Rydberg blockade on an 11-site fragment of the face-centred cubic lattice, at detuning Δ = −1

Among 11 atoms, the blockaded pairs are 1–3, 1–5, 2–4, 2–5, 3–5, 4–5, 5–6, 6–7, 7–8, 7–9, 7–10, 7–11, 8–10, 9–11. No such pair may be doubly excited. In units of half the Rabi frequency, H = −Σ σˣᵢ − Δk on the allowed configurations, where k counts excited atoms and Δ = −1. Bound the lowest energy E₀.

Bounds, including those on Hψ/ψ, ⟨k⟩ and the cliques' levels, are rounded outwards (lower ones down, upper ones up). Widths come from the printed bounds.

Keeping the blockade only inside the cliques {1,3,5}, {2,4}, {6}, {7,8,10}, {9,11} enlarges the space, which can only lower the energy. Each clique is then a superatom whose drive grows as √size, with lowest level −(−1 + √(1 + 4×3))/2 > −1.303, −(−1 + √(1 + 4×2))/2 = −1 and −(−1 + √(1 + 4×1))/2 > −0.619, so E₀ ≥ −2×1.303 − 2×1 − 0.619 = −5.225.

Off-diagonal elements are ≤ 0, so E₀ ≥ min Hψ/ψ for any ψ > 0 (Barta). The N(k) configurations with k excitations leave at most F(k) atoms free to be excited. Take ψ = 0.49ᵏ. Then Hψ/ψ (last column) is lowest for an excited set that leaves the most free:
k | N | such a set | its free atoms | F | −k/0.49 + k − 0.49F ≥
0 | 1 | {} | {1…11} | 11 | −5.39
1 | 11 | {1} | {2,4,6…11} | 8 | −4.97
2 | 41 | {1,2} | {6…11} | 6 | −5.03
3 | 64 | {1,2,6} | {8,9,10,11} | 4 | −5.09
4 | 48 | {1,2,6,8} | {9,11} | 2 | −5.15
5 | 16 | {1,2,6,8,9} | {} | 0 | −5.21
So this ψ gives E₀ ≥ −5.39. From above, ψ = 0.45ᵏ weights the rows by N×0.2025ᵏ ≈ 1, 2.23, 1.68, 0.531, 0.0807, 0.00545. The unrounded weights give ⟨k⟩ ≥ 1.363, so E₀ ≤ −(−1 + 2/0.45)⟨k⟩ ≤ −4.69.

Now let ψ be any function of k. Barta gives E₀ ≥ −5.07 if every ratio r(k) = ψ(k+1)/ψ(k) has F(k)r(k) ≤ 5.07 + k − k/r(k−1). Rounding each down:
  r(0) = 5.07/11 → 0.46
  r(1) = (5.07 + 1 − 1/0.46)/8 → 0.487
  r(2) = (5.07 + 2 − 2/0.487)/6 → 0.493
  r(3) = (5.07 + 3 − 3/0.493)/4 → 0.496
  r(4) = (5.07 + 4 − 4/0.496)/2 → 0.502
and finally 5.07 + 5 − 5/0.502 ≈ 0.11 ≥ 0. This is a tridiagonal eigenproblem with squared off-diagonals (k+1)F(k) = 11, 16, 18, 16, 10. Rayleigh's upper bound replaces F(k) by its mean (k+1)N(k+1)/N(k), giving 11, 2²×41/11 ≈ 14.9, 3²×64/41 ≈ 14.0, 4²×48/64 ≈ 12.0, 5²×16/48 ≈ 8.33.

Or each excited atom brings its own factor:
atoms | neighbours | factor | true occupation ≈
1, 2, 3, 4, 8, 9, 10, 11 | 1: {3,5} | 0.48 | 0.15
6 | 6: {5,7} | 0.62 | 0.22
5, 7 | 5: {1,2,3,4,6} | 0.29 | 0.03
Of the 181 configurations, none is worse than the first of these three:
  none excited, all free: −8×0.48 − 2×0.29 − 0.62 ≥ −5.040
  {1,2} excited, {6…11} free: 2 − 2/0.48 − 0.62 − 0.29 − 4×0.48 ≥ −4.997
  {1,2,8,9} excited, {6} free: 4 − 4/0.48 − 0.62 ≥ −4.954
So E₀ ≥ −5.040, against −5.39 with one factor.

Barta's and Rayleigh's bounds, each optimized separately, with parameters counted after symmetry and widths relative to the 4.8059 that driving provably gains:
  ψ(k), from the two tridiagonal eigenvalues (5 parameters): [−5.0663, −4.7043], 7.5%
  a factor per excited atom (3 parameters): [−5.0047, −4.8041], 4.2%
  × a function of k (7 parameters): [−4.8803, −4.8050], 1.6%
  × a factor per free atom (9 parameters): [−4.8180, −4.8059], 0.25%
  × second-neighbour pair factors (11 parameters): [−4.8074, −4.8059], 0.031%
  eigenvector (all 181 configurations): [−4.8060, −4.8059]

Elsewhere ψ(k) gives [−2.39, −2.32] at Δ = −4, [−7.10, −6.48] at Δ = 0, [−13.67, −13.04] at Δ = 2 and [−100.50, −100.41] at Δ = 20. For large Δ the ends approach −5Δ − 10/Δ and −5Δ − 8.33/Δ.